Bounds on ground-state correlations in the depleted Kondo model on the dimerized chain at n = 3/4

Spin-½ electrons move on an infinite one-dimensional lattice with sites A and B in each cell. Each site i of kind B also has a localized spin ½, labelled i′. Each cell's bonds, with the far end's cell offset in brackets, are of two types:
  α (strong): A–B, with t = 1
  β (weak): B–A(1), with t = 0.7
Each site has two bonds.

  H = −Σ_bonds t T_ij + Σ_sites J_K S_i·S_i′,

with T_ij = Σ_σ (c†_iσ c_jσ + h.c.), n_i = n_i↑ + n_i↓ and S_i the spin at i. Here J_K = 0 on A; J_K = 1.5 on B. There are n = 3/4 electrons per site, or 3/2 per cell, and e is the ground-state energy per site. What can be proved about ⟨S(B0)·S(B0′)⟩ and ⟨d(B0)⟩, with d_i = n_i↑ n_i↓, and about other local means, in any ground state averaged over the translations and point symmetries of H? Sites are named by position, so B1 is site B of cell 1.

Bounds and proved ranges are rounded outwards (lower ends down, upper ends up), and a tiny safety margin can shift even round values. Percentages and ratios come from the printed numbers.

Averaging also over spin rotations changes none of the means bounded here. The state's expectation values (moments) have the given density, and obey four more kinds of constraint. Minimizing and maximizing a mean over all symmetric moments that do so is a semidefinite program, whose dual certifies the range.

Positivity: ⟨O†O⟩ ≥ 0 for every O on one bond, and for all linear combinations of the following. Operators are taken from windows: those of radius 0 to 3, counted in bonds, around the site B0 hold 1, 3, 5 and 7 sites. The largest supplies c_i; {b_i, S_i′ c_i}. That of radius 1 supplies S_i; {n_i, n_i², S_i S_i′}; c_i c_i; c†_i c_j; c_i c_j; ñ_i c_j; S_i c_j; c†_i c_j c_j; S_i S_j; ñ_i c_l. Here a pair i, j is a bond; l is two bonds from i; ñ_i = n_i − 1; b_iσ = (2n_i,−σ − 1)c_iσ. Adjoints and all spin components are included, and an index may be primed. Positivity is also imposed for all O on the sites A0 B0 A1 and B0 A1 B1. These involve 848 moments and give e ≥ −1.1692.

Energy: a ground state lies below every trial state. Uncorrelated sites, filled at random so as to minimize just the on-site terms, have energy −0.5625. A Fermi sea among frozen local spins in a quadrupled cell (hardly any net spin, densities that differ by up to 0.08 on equivalent sites) gives e ≤ −1.0376. Matrix-product states of bond dimension 16, 40 and 100 give e ≤ −1.1363, −1.1384 and −1.1387, the last with Sᶻ = 1/4 per cell. So the moments' energy is held below −1.1387.

Stationarity: ⟨[H, O]⟩ = 0 for every number-conserving O. A search among O of low degree gave 54 independent equations with no new moments, raising the bound to −1.1678. Examples follow. We write S_ij = ½ c†_i σ c_j + h.c. (σ being the Pauli matrices).
O = Σ_σ c†_iσ c_jσ − h.c., with i = B1, j = A1, gives after merging equivalent terms
  −2⟨n(A1)⟩ + 2⟨n(B1)⟩ − 0.7⟨T(A1,A2)⟩ + 0.7⟨T(B0,B1)⟩ + 1.5⟨S(B1′)·S(A1,B1)⟩ = 0.
From the best trial state's unrounded means these terms are about −1.23, 1.77, −0.34, 0.10 and −0.30, which cancel to two decimals. Without stationarity, the moments found at the lowest and highest ⟨S(B0)·S(B0′)⟩ make it 0.15 and −0.13.
O = Σ_σ c†_iσ c_jσ − h.c., with i = A1, j = B0, gives after merging equivalent terms
  1.4⟨n(A0)⟩ − 1.4⟨n(B0)⟩ + ⟨T(A0,A1)⟩ − ⟨T(B0,B1)⟩ − 1.5⟨S(B0′)·S(B0,A1)⟩ = 0.
From the best trial state's unrounded means these terms are about 0.86, −1.24, 0.49, −0.15 and 0.04, which cancel to two decimals.

Stability: the state is a ground state of H − μN for some chemical potential μ, so ⟨O†[H − μN, O]⟩ ≥ 0. This is imposed for linear combinations of one-site operators from the window of radius 1. Since μ is unknown, they have to conserve N. For Hermitian O it is the sum rule ⟨[O, [H, O]]⟩ ≥ 0, and with X_ij = Σ_σ (c†_iσ c_jσ + h.c.) n_i,−σ:
  O = n(B0) gives ⟨T(A0,B0)⟩ + 0.7⟨T(B0,A1)⟩ ≥ 0;
  O = d(B0) gives ⟨X(B0,A0)⟩ + 0.7⟨X(B0,A1)⟩ ≥ 0;
  O = Sᶻ(B0) gives 0.25⟨T(A0,B0)⟩ − ⟨S(B0)·S(B0′)⟩ + 0.175⟨T(B0,A1)⟩ ≥ 0.

The table has the proved ranges as constraints are added, and then as some are weakened again.
constraints | ⟨S(B0)·S(B0′)⟩ | ⟨d(B0)⟩ | seconds
single bonds and energy | −0.639 to 0.126 | 0.000 to 0.419 | 0.1
positivity and energy | −0.465 to −0.184 | 0.051 to 0.212 | 8
+ stationarity | −0.395 to −0.230 | 0.101 to 0.153 | 8
+ stability | −0.395 to −0.230 | 0.101 to 0.153 | 7
all four, with the mean-field ceiling −1.0376 | −0.487 to −0.128 | 0.051 to 0.206 | 8
no energy ceiling | −0.555 to 0.001 | 0.000 to 0.415 | 7
no energy ceiling and no stability | −0.558 to 0.213 | 0.000 to 0.455 | 7
For ⟨S(B0)·S(B0′)⟩, stationarity narrows the range by 41%. With no ceiling it is 3.4 times as wide, and there stability cuts 28% of the range. For ⟨d(B0)⟩, stationarity narrows the range by 68%. With no ceiling it is 8.0 times as wide, and there stability cuts 8.8% of the range.

With all constraints, and P_ij = c†_i↑ c†_i↓ c_j↓ c_j↑ + h.c., the proved ranges are these, beside uncertified values.
mean | bonds apart | proved range | best trial state | mean field
⟨n(A0)⟩ | 0 | 0.568 to 0.683 | 0.614 | 0.718
⟨n(B0)⟩ | 0 | 0.817 to 0.932 | 0.886 | 0.782
⟨d(B0)⟩ | 0 | 0.101 to 0.153 | 0.128 | 0.136
⟨d(A0)⟩ | 0 | 0.067 to 0.144 | 0.094 | 0.127
⟨T(B0,A1)⟩ | 1 | 0.714 to 0.993 | 0.818 | 0.978
⟨T(A0,B0)⟩ | 1 | 1.091 to 1.256 | 1.192 | 1.295
⟨T(A0,A1)⟩ | 2 | 0.324 to 0.653 | 0.489 | 0.458
⟨S(B0)·S(B0′)⟩ | 0 | −0.395 to −0.230 | −0.342 | −0.064
⟨S(B0)·S(A1)⟩ | 1 | −0.139 to −0.025 | −0.071 | −0.094
⟨S(A0)·S(B0)⟩ | 1 | −0.174 to −0.094 | −0.138 | −0.157
⟨S(A0)·S(A1)⟩ | 2 | −0.155 to 0.042 | −0.022 | −0.019
⟨n(B0) n(A1)⟩ | 1 | 0.342 to 0.538 | 0.452 | 0.437
⟨n(A0) n(B0)⟩ | 1 | 0.289 to 0.415 | 0.348 | 0.344
⟨n(A0) n(A1)⟩ | 2 | 0.169 to 0.560 | 0.335 | 0.487
⟨P(B0,A1)⟩ | 1 | 0.016 to 0.177 | 0.084 | 0.115
⟨P(A0,B0)⟩ | 1 | 0.114 to 0.222 | 0.172 | 0.202

The sign of the spin correlation is antiferromagnetic for ⟨S(B0)·S(B0′)⟩, ⟨S(B0)·S(A1)⟩ and ⟨S(A0)·S(B0)⟩, and left open for ⟨S(A0)·S(A1)⟩. The ranges prove, for instance, ⟨n(B0)⟩ > ⟨n(A0)⟩ and ⟨T(A0,B0)⟩ > ⟨T(B0,A1)⟩. They exclude the mean-field value of ⟨n(A0)⟩, ⟨n(B0)⟩, ⟨T(A0,B0)⟩ and ⟨S(B0)·S(B0′)⟩. The energy itself is known to 5.1% of the 0.5762 gained over the uncorrelated sites: −1.1678 ≤ e ≤ −1.1387.